A waveguide of width 5 with two bulges

x | 0 | 3 | 5 | 11 | 13 | 14 | 20 | 21 | 23 | 29
ceiling | 5 | 7 | 8 | 7 | 5 | 4 | 5 | 5 | 1 | 0
floor | 0 | 1 | 2 | 2 | 1 | 1 | 0 | −2 | −3 | −5

Two hard walls run straight between these heights, and level beyond them. Bound the eigenvalues λₙ of −∇² below the continuum.

Bounds are rounded outwards (lower ones down, upper ones up). Gaps and percentages come from the printed numbers.

The continuum's edge is π²/25 = 0.3947842. A cross-section of width w costs at least V = π²/w², so the lowest level of −f″ + Vf is a lower bound. Trial states f(x) times the local transverse ground state instead see W = V + (π²(a² + ab + b²)/3 + (a − b)²/4)/w², where a and b are the floor's and ceiling's slopes. So every level of −f″ + Wf is an upper bound (Born–Huang).

x | w | a, b | Ww²
0 to 3 | 5 to 6 | 1/3, 2/3 | 34π²/27 + 1/36 = 12.46
3 to 5 | 6 | 1/2, 1/2 | 5π²/4 = 12.34
5 to 11 | 6 to 5 | 0, −1/6 | 109π²/108 + 1/144 = 9.968
11 to 13 | 5 to 4 | −1/2, −1 | 19π²/12 + 1/16 = 15.69
13 to 14 | 4 to 3 | 0, −1 | 4π²/3 + 1/4 = 13.41
14 to 20 | 3 to 5 | −1/6, 1/6 | 109π²/108 + 1/36 = 9.989
20 to 21 | 5 to 7 | −2, 0 | 7π²/3 + 1 = 24.03
21 to 23 | 7 to 4 | −1/2, −2 | 11π²/4 + 9/16 = 27.70
23 to 29 | 4 to 5 | −1/3, −1/6 | 115π²/108 + 1/144 = 10.52

At the energy edge − κ², the solution that decays on the left starts with f′/f = κ. By Sturm, a level lies lower exactly if f has a node or ends with f′/f < −κ. In unit steps, integrate with each step's least V at κ = 0.26, and with its largest W at κ = 0.093. The integration carries unrounded values.

to x | w there | least V | f′/f | largest W | f′/f
1 | 16/3 | 0.347 | 0.222 | 0.498 | 0.185
2 | 17/3 | 0.307 | 0.165 | 0.438 | 0.199
3 | 6 | 0.274 | 0.095 | 0.388 | 0.168
4 | 6 | 0.274 | 0.038 | 0.343 | 0.106
5 | 6 | 0.274 | −0.016 | 0.343 | 0.056
6 | 35/6 | 0.274 | −0.071 | 0.293 | −0.038
7 | 17/3 | 0.290 | −0.117 | 0.310 | −0.121
8 | 11/2 | 0.307 | −0.155 | 0.330 | −0.204
9 | 16/3 | 0.326 | −0.185 | 0.350 | −0.302
10 | 31/6 | 0.347 | −0.202 | 0.373 | −0.452
11 | 5 | 0.370 | −0.200 | 0.399 | −0.799
12 | 9/2 | 0.395 | −0.166 | 0.775 | −1.563
13 | 4 | 0.487 | −0.017 | 0.981 | node
14 | 3 | 0.617 | 0.252 | 1.490 | –
15 | 10/3 | 0.888 | 0.599 | 1.110 | –
16 | 11/3 | 0.734 | 0.627 | 0.899 | –
17 | 4 | 0.617 | 0.567 | 0.743 | –
18 | 13/3 | 0.526 | 0.492 | 0.624 | –
19 | 14/3 | 0.453 | 0.416 | 0.532 | –
20 | 5 | 0.395 | 0.343 | 0.459 | –
21 | 7 | 0.201 | 0.156 | 0.961 | –
22 | 11/2 | 0.201 | 0.021 | 0.916 | –
23 | 4 | 0.326 | 0.020 | 1.731 | –
24 | 25/6 | 0.568 | 0.239 | 0.657 | –
25 | 13/3 | 0.526 | 0.347 | 0.606 | –
26 | 9/2 | 0.487 | 0.376 | 0.560 | –
27 | 14/3 | 0.453 | 0.365 | 0.519 | –
28 | 29/6 | 0.422 | 0.338 | 0.483 | –
29 | 5 | 0.395 | 0.304 | 0.450 | –

The first ends above −0.26 with no node, so no level is below 0.3271. The second has a node, so λ₁ ≤ 0.3862. These and finer steps give these levels, where with V only the first is a bound:

step | levels with V | with W
1 | 0.3302 | 0.38510
1/4 | 0.3362 | 0.3777
1/32 | 0.3381 | 0.3756

Cutting off a lead 1.5 widths down with a Robin wall of coefficient κ leaves a tail that costs at least its threshold minus κ². So λₙ is at least the smaller of that and the cut region's n-th level, which finite elements bound by Lehmann–Goerisch. The same functions, with tails that decay at the rate κ, give upper bounds. Binding is the edge minus the upper bound.

n | κ | lower | upper | binding/edge | gap/binding
1 | 0.1617 | 0.368622 | 0.368624 | 6.63% | 0.0076%

Neumann cuts at x = 0 and 29 leave level 2 at or above 0.4898, so exactly one level lies below the edge. Of the binding energy of λ₁, in steps of 1/32, V gives 217%, and W gives 73%.